Six-state clock model on the square lattice, with J₁, J₂, J₃ and J₄

The infinite square lattice consists of the integer points (x, y), with metric R² = x² + y². Each site has an angle φ that is a multiple of 60°, and H = Σ 2J cos(φᵢ − φⱼ), counting each pair once, with couplings labelled by symmetry class.

class | R² | example | pairs per site
1 | 1 | (0,0) to (1,0) | 2
2 | 2 | (0,0) to (1,1) | 2
3 | 4 | (0,0) to (2,0) | 2
4 | 5 | (0,0) to (2,1) | 4

Bound the ground-state energy per site, E₀, for (J₁, J₂, J₃, J₄) = (−3, 2, −2, −1), (−5, −4, 2, 2), (−5, −1, 1, 1), (3, 1, 1, −1) and (−3, 1, 1, 1).

With spatial averages C = ⟨2cos(φᵢ − φⱼ)⟩, the energy per site is E = 2J₁C₁ + 2J₂C₂ + 2J₃C₃ + 4J₄C₄. An inequality that holds in every state of a small cluster can be averaged over all the cluster's symmetry images. That makes it a linear constraint on these moments in any configuration, periodic or not. Below, a, b, c, … are the values on a cluster's sites, in order, and brackets give the classes of their pairs. Each step adds a constraint that the last optimum violates, and minimizes E again. The steps were picked from a wider search, with the final certificate known.

For (−3, 2, −2, −1), E = −6C₁ + 4C₂ − 4C₃ − 4C₄. Term by term, E ≥ −36 at the moments (C₁, C₂, C₃, C₄) = (2, −2, 2, 2).
On the right triangle a (0,0), b (1,0), c (0,1) [ab, ac in class 1; bc in 2], with [ab] for 2cos(a − b), −[ab] − [ac] + 2[bc] ≥ −4 in all 6³ states, so L₁ = 2 − C₁ + C₂ ≥ 0. It was −2 at the last optimum; now linear programming gives E ≥ −28 at (2, 0, 2, 2).
On the triangle a (0,0), b (2,1), c (1,2) [bc in 2; ab, ac in 4], −3[ab] − 3[ac] + 2[bc] ≥ −8 in all 6³ states, so L₂ = 4 + C₂ − 3C₄ ≥ 0. It was −2; now E ≥ −76/3 at (2, 0, 2, 4/3).
On the sites of L₁, −3[ab] − 3[ac] + 2[bc] ≥ −8 in all 6³ states, so L₃ = 4 − 3C₁ + C₂ ≥ 0. It was −2; now E ≥ −22 at (1, −1, 2, 1).
On the square a (0,0), b (1,0), c (0,1), d (1,1) [ab, ac, bd, cd in 1; ad, bc in 2], −[ab] − [ac] + [ad] + [bc] − [bd] − [cd] ≥ −4 in all 6⁴ states, so L₄ = 2 − 2C₁ + C₂ ≥ 0. It was −1; now E ≥ −20 at (2, 2, 2, 2).
The certificate is E + 20 = L₂ + 3L₄ + 4(2 − C₃) + (2 − C₄), in which no term is negative. From above, a search of periodic cells suggests φ = 0° everywhere. Per cell 2cos(φᵢ − φⱼ) sums to 4 over 2, 4 over 2, 4 over 2 and 8 over 4 pairs, which matches the optimum, so E₀ = −20.
Relative to the ordering energy (a uniformly random configuration’s energy minus this one’s), 20, the gap went 80%, 40%, 27%, 10%, 0, and dropping one constraint reopens it to 20% (L₂) or 10% (L₄). For general couplings the multipliers are J₁ + 2J₂ on L₂, −J₁ on L₄, −2J₃ on (2 − C₃) and −3J₁ − 6J₂ − 4J₄ on (2 − C₄). Varying J₃ alone, the proof holds for J₃ ≤ 0.

For (−5, −4, 2, 2), E = −10C₁ − 8C₂ + 4C₃ + 8C₄. With L₁ to L₄, E ≥ −60 at (2, 2, −2, −2).
On (0,0), (1,0), (2,1) [ab in 1; bc in 2; ac in 4], −2[ab] + [ac] − [bc] ≥ −4 in all 6³ states, so L₅ = 4 − 2C₁ − C₂ + C₄ ≥ 0. It was −4; now E ≥ −40 at (0, 2, −2, −2).
On (0,0), (2,0), (1,1) [ac, bc in 2; ab in 3], 2[ab] − 3[ac] − 3[bc] ≥ −8 in all 6³ states, so L₆ = 4 − 3C₂ + C₃ ≥ 0. It was −4; now E ≥ −36 at (2/3, 2/3, −2, −2).
On (0,0), (2,0), (1,2) [ab in 3; ac, bc in 4], 2[ab] + 3[ac] + 3[bc] ≥ −8 in all 6³ states, so L₇ = 4 + C₃ + 3C₄ ≥ 0. It was −4; now E ≥ −32 at (4/3, 2/3, −2, −2/3).
On (0,0), (1,0), (2,0) [ab, bc in 1; ac in 3], −[ab] + 2[ac] − [bc] ≥ −4 in all 6³ states, so L₈ = 2 − C₁ + C₃ ≥ 0. It was −4/3; now E ≥ −30 at (1, 1, −1, −1).
On a (0,−1), b (0,0), c (1,0), d (2,0), e (0,1), add these lines, whose means follow the arrows:
  [bc] − ([ab] + [be]) − 2[cd] → −3C₁
  −2([ac] + [ce]) → −4C₂
  2[ae] − [bd] → C₃
  2([ad] + [de]) → 4C₄
Over 6⁵ states the least sum is −8, so L₉ = 8 − 3C₁ − 4C₂ + C₃ + 4C₄ ≥ 0. It was −4; now E ≥ −116/5 at (8/5, 6/5, −2/5, 1/2).
On the sites of L₈, −3[ab] + 2[ac] − 3[bc] ≥ −8 in all 6³ states, so L₁₀ = 4 − 3C₁ + C₃ ≥ 0. It was −6/5; now E ≥ −22 at (1, 1, −1, 0).
The certificate is E + 22 = L₈ + 2L₉ + L₁₀. Take φ = 300° where x − y ≡ 0 mod 6; φ = 240° for 5; φ = 180° for 4; φ = 120° for 3; φ = 60° for 2; otherwise φ = 0° (6-site cell). Per cell 2cos(φᵢ − φⱼ) sums to 12 over 12, 6 over 12, −12 over 12 and −12 over 24 pairs, and the moments are (1, 1/2, −1, −1/2), so E₀ = −22.
Relative to the ordering energy, 22, the gap went 173%, 82%, 64%, 45%, 36%, 5.5%, 0, and dropping one constraint reopens it to 3.0% (L₈), 36% (L₉) or 5.5% (L₁₀). The simpler choice of φ = 240° where y ≡ 0 mod 4; φ = 180° for 3; φ = 60° for 2; otherwise φ = 0° (4-site cell) has moments (1, 0, 0, −1), so the certificate's nonzero terms are L₈ = 1, L₉ = 1 and L₁₀ = 1, and it lies 1 + 2·1 + 1 = 4 above the lower bound.

For (−5, −1, 1, 1), E = −10C₁ − 2C₂ + 2C₃ + 4C₄. With L₁ to L₁₀, E ≥ −16 at (3/2, 1, 1/2, 0).
The certificate is E + 16 = 2L₄ + L₉ + L₁₀. Take φ = 300° where y ≡ 0 mod 6; φ = 240° for 1; φ = 180° for 2; φ = 120° for 3; φ = 60° for 4; otherwise φ = 0° (6-site cell). Per cell 2cos(φᵢ − φⱼ) sums to 18 over 12, 12 over 12, 6 over 12 and 0 over 24 pairs, which matches the optimum, so E₀ = −16.
Relative to the ordering energy, 16, dropping one constraint reopens the gap to 9.4% (L₄), 15% (L₉) or 7.5% (L₁₀). For general couplings the multipliers are 2J₂ + 4J₄ on L₄, −J₁ − 2J₂ − 3J₃ − 4J₄ on L₅, (J₁ + 2J₂ + 3J₃ + 8J₄)/4 on L₉ and (5J₃ − J₁ − 2J₂ − 8J₄)/4 on L₁₀. Varying J₂ alone, the proof holds for −2 ≤ J₂ ≤ −1.

For (3, 1, 1, −1), E = 6C₁ + 2C₂ + 2C₃ − 4C₄. With L₁ to L₁₀, E ≥ −68/3 at (−2, −2, −2, 2/3).
On a (−1,0), b (0,0), c (1,0), d (0,2) [ab, bc in 1; ac, bd in 3; ad, cd in 4], 2[ab] + 2[ac] − [ad] + 2[bc] − [bd] − [cd] ≥ −6 in all 6⁴ states, so L₁₁ = 6 + 4C₁ + C₃ − 2C₄ ≥ 0. It was −16/3; now E ≥ −44/3 at (−2/3, −2, −2, 2/3).
On the sites of L₄, [ab] + [ac] + [ad] + [bc] + [bd] + [cd] ≥ −4 in all 6⁴ states, so L₁₂ = 2 + 2C₁ + C₂ ≥ 0. It was −4/3; now E ≥ −13 at (−1/2, −1, −2, 1).
On the sites of L₁₁, [ab] + 2[ac] − 2[ad] + [bc] − [bd] − 2[cd] ≥ −6 in all 6⁴ states, so L₁₃ = 6 + 2C₁ + C₃ − 4C₄ ≥ 0. It was −1; now E ≥ −12 at (−2/3, −2/3, −2, 2/3).
On the centred square a (0,−1), b (−1,0), c (0,0), d (1,0), e (0,1), add:
  3([ac] + [bc] + [cd] + [ce]) → 12C₁
  2([ab] + [ad] + [be] + [de]) → 8C₂
  2([ae] + [bd]) → 4C₃
Over 6⁵ states the least sum is −12, so L₁₄ = 3 + 3C₁ + 2C₂ + C₃ ≥ 0. It was −7/3; now E ≥ −10 at (−1, 0, 0, 1).
The certificate is E + 10 = (2/7)L₁₁ + (2/7)L₁₂ + (6/7)L₁₃ + (6/7)L₁₄. Take φ = 300° where 2x + y ≡ 0 mod 4; φ = 180° for 3; φ = 120° for 2; otherwise φ = 0° (4-site cell). Per cell 2cos(φᵢ − φⱼ) sums to −8 over 8, 0 over 8, 0 over 8 and 16 over 16 pairs, which matches the optimum, so E₀ = −10.
Relative to the ordering energy, 10, the gap went 127%, 47%, 30%, 20%, 0, and dropping one constraint reopens it to 5.7% (L₁₁), 2.2% (L₁₂), 13% (L₁₃) or 20% (L₁₄). As C₃ = (2/7)L₁₁ − (12/7)L₁₂ − (1/7)L₁₃ + (6/7)L₁₄, any configuration within ε of E₀ has −6ε ≤ C₃ ≤ ε.

For (−3, 1, 1, 1), E = −6C₁ + 2C₂ + 2C₃ + 4C₄. With L₁ to L₁₄, E ≥ −12 at (1, 0, −1, −1).
On the sites of L₁₁, −2[ab] + 2[ac] + [ad] − 2[bc] − [bd] + [cd] ≥ −6 in all 6⁴ states, so L₁₅ = 6 − 4C₁ + C₃ + 2C₄ ≥ 0. It was −1; now E ≥ −128/11 at (8/11, −6/11, −14/11, −10/11).
On the sites of L₁₁, −[ab] + 2[ac] + 2[ad] − [bc] − [bd] + 2[cd] ≥ −6 in all 6⁴ states, so L₁₆ = 6 − 2C₁ + C₃ + 4C₄ ≥ 0. It was −4/11; now E ≥ −80/7 at (4/7, −6/7, −10/7, −6/7).
On the sites of L₁₄, add:
  −3([ac] + [bc] + [cd] + [ce]) → −12C₁
  2([ab] + [ad] + [be] + [de]) → 8C₂
  2([ae] + [bd]) → 4C₃
Over 6⁵ states the least sum is −12, so L₁₇ = 3 − 3C₁ + 2C₂ + C₃ ≥ 0. It was −13/7; now E ≥ −10 at (1, 0, 0, −1).
The certificate is E + 10 = (2/7)L₄ + (2/7)L₁₅ + (6/7)L₁₆ + (6/7)L₁₇. Take φ = 240° where y ≡ 0 mod 4; φ = 180° for 3; φ = 60° for 2; otherwise φ = 0° (4-site cell). Per cell 2cos(φᵢ − φⱼ) sums to 8 over 8, 0 over 8, 0 over 8 and −16 over 16 pairs, which matches the optimum, so E₀ = −10.
Relative to the ordering energy, 10, the gap went 20%, 16%, 14%, 0, and dropping one constraint reopens it to 2.2% (L₄), 1.1% (L₁₅), 9.2% (L₁₆) or 14% (L₁₇). As C₂ = (3/7)L₄ − (4/7)L₁₅ + (2/7)L₁₆ + (2/7)L₁₇, any configuration within ε of E₀ has −2ε ≤ C₂ ≤ (3/2)ε.

The searches whose results were kept took 0.4 s.